Umbrella motion of 3-aminothiophene

Let x measure the pyramidal distortion at N in 3-aminothiophene (SMILES Nc1ccsc1), as mass-weighted distance from planarity along a relaxed path, in units of 0.81 √u Å. In cm⁻¹, on the whole line,

H = −25.7 d²/dx² + V, V = −2082x² + 1638x⁴.

V was fitted to MP2/def2-TZVP energies for |x| ≤ 1.2 (rms error 40 cm⁻¹); the rounded numbers define H. Bound the lowest even and odd levels, E₀ and E₁, and their difference δ. All claims are about this model, not about experiment.

Bounds, including derived ones and any figure marked "at most", are rounded outwards (lower ones down, upper ones up). Widths, ratios and the percentage come from the printed numbers.

V has minima of −661.6 at x = ±0.797, with harmonic quantum 654.3. A tangent to V as a function of x² is an oscillator that lies under it:

V ≈ −670.9 + 14.64x² + 1638(x² − 0.64)².

Dropping the last term gives E₀ ≥ −652, from −670.9 + √(25.7·14.64). That falls short of the best upper bound below by 97% of the zero-point energy, 295.3. The tangent at x² = 0.674 gives E₁ ≥ −574, from −744.1 + 3√(25.7·126.024).

Bazley and Fox keep part of what was dropped: R² ≥ RPR for any projector P. For that take

V = −9434.88 + 5780.4x² + 1638(x² − 2.4)².

Its oscillator has states |n⟩ at −9434.88 + 385.430(2n + 1), and R = x² − 2.4 has ⟨n|R|n⟩ = 0.03334(2n + 1) − 2.4 and ⟨n + 2|R|n⟩ = 0.03334√((n + 1)(n + 2)). The rest of V is 1638R². With P on the first N states of a given parity, only finitely many levels move. For N = 1, R|0⟩ = −2.367|0⟩ + 0.04715|2⟩, so the even block is

[125.1, −182.8; −182.8, −7504.1],

with lowest eigenvalue at least −7509; the first unmoved even level is −5966. The smaller of the two bounds E₀, and is still below the tangent bound. Upper ends in the table are Ritz values in the same N + 1 states.

N | E₀ | E₁ | δ | width/final δ | time
1 | [−7509, −43] | [−6740, 30] | [−6697, 7539] | 960 | 10 ms
2 | [−5972, −170] | [−5205, −171] | [−5035, 5801] | 730 | 7 ms
4 | [−2918, −336] | [−2163, −334] | [−1827, 2584] | 300 | 9 ms
6 | [−370.2, −365.8] | [−351.57, −351.35] | [14.2, 18.9] | 0.32 | 8 ms
8 | [−366.366, −366.326] | [−351.454, −351.440] | [14.872, 14.926] | 0.0036 | 10 ms
10 | [−366.327908, −366.327872] | [−351.441046, −351.440997] | [14.886826, 14.886911] | 5.7×10⁻⁶ | 10 ms

The two brackets separate at N = 6. At N = 4 the lower bound on E₀ is off by at most 2600 and the upper one by at most 31. The last row also gives E₂ in [55.425220, 55.425305] and E₃ in [248.23856, 248.23890]. Since E₀ < V(0) = 0, the ground state of 3-aminothiophene dips at planarity; the higher eigenvalues of the last row's matrices show that exactly 2 levels lie below the barrier. The splitting is 446.29 to 446.30 GHz. E₃ − E₂ is 13 times δ. The semiclassical estimate 654.3·exp(−2.406)/√(eπ) = 20.2, with the barrier integral at the harmonic level, is 1.36 times δ.

With the same V and other masses, and R chosen afresh for each:

change | kinetic coefficient | N | E₀ | δ | lower end/14.886826
D for H on N | 14.7 | 12 | [−428.639, −428.638] | [2.4652, 2.4653] | 0.166
T for H on N | 10.7 | 12 | [−460.243, −460.242] | [0.68818, 0.68820] | 0.0462

Gaps and ratios use the printed bounds unless stated. Intermediate decimals and uncertified values are each rounded from full precision. The final bounds are the row N = 10, and the worked block is the row N = 1.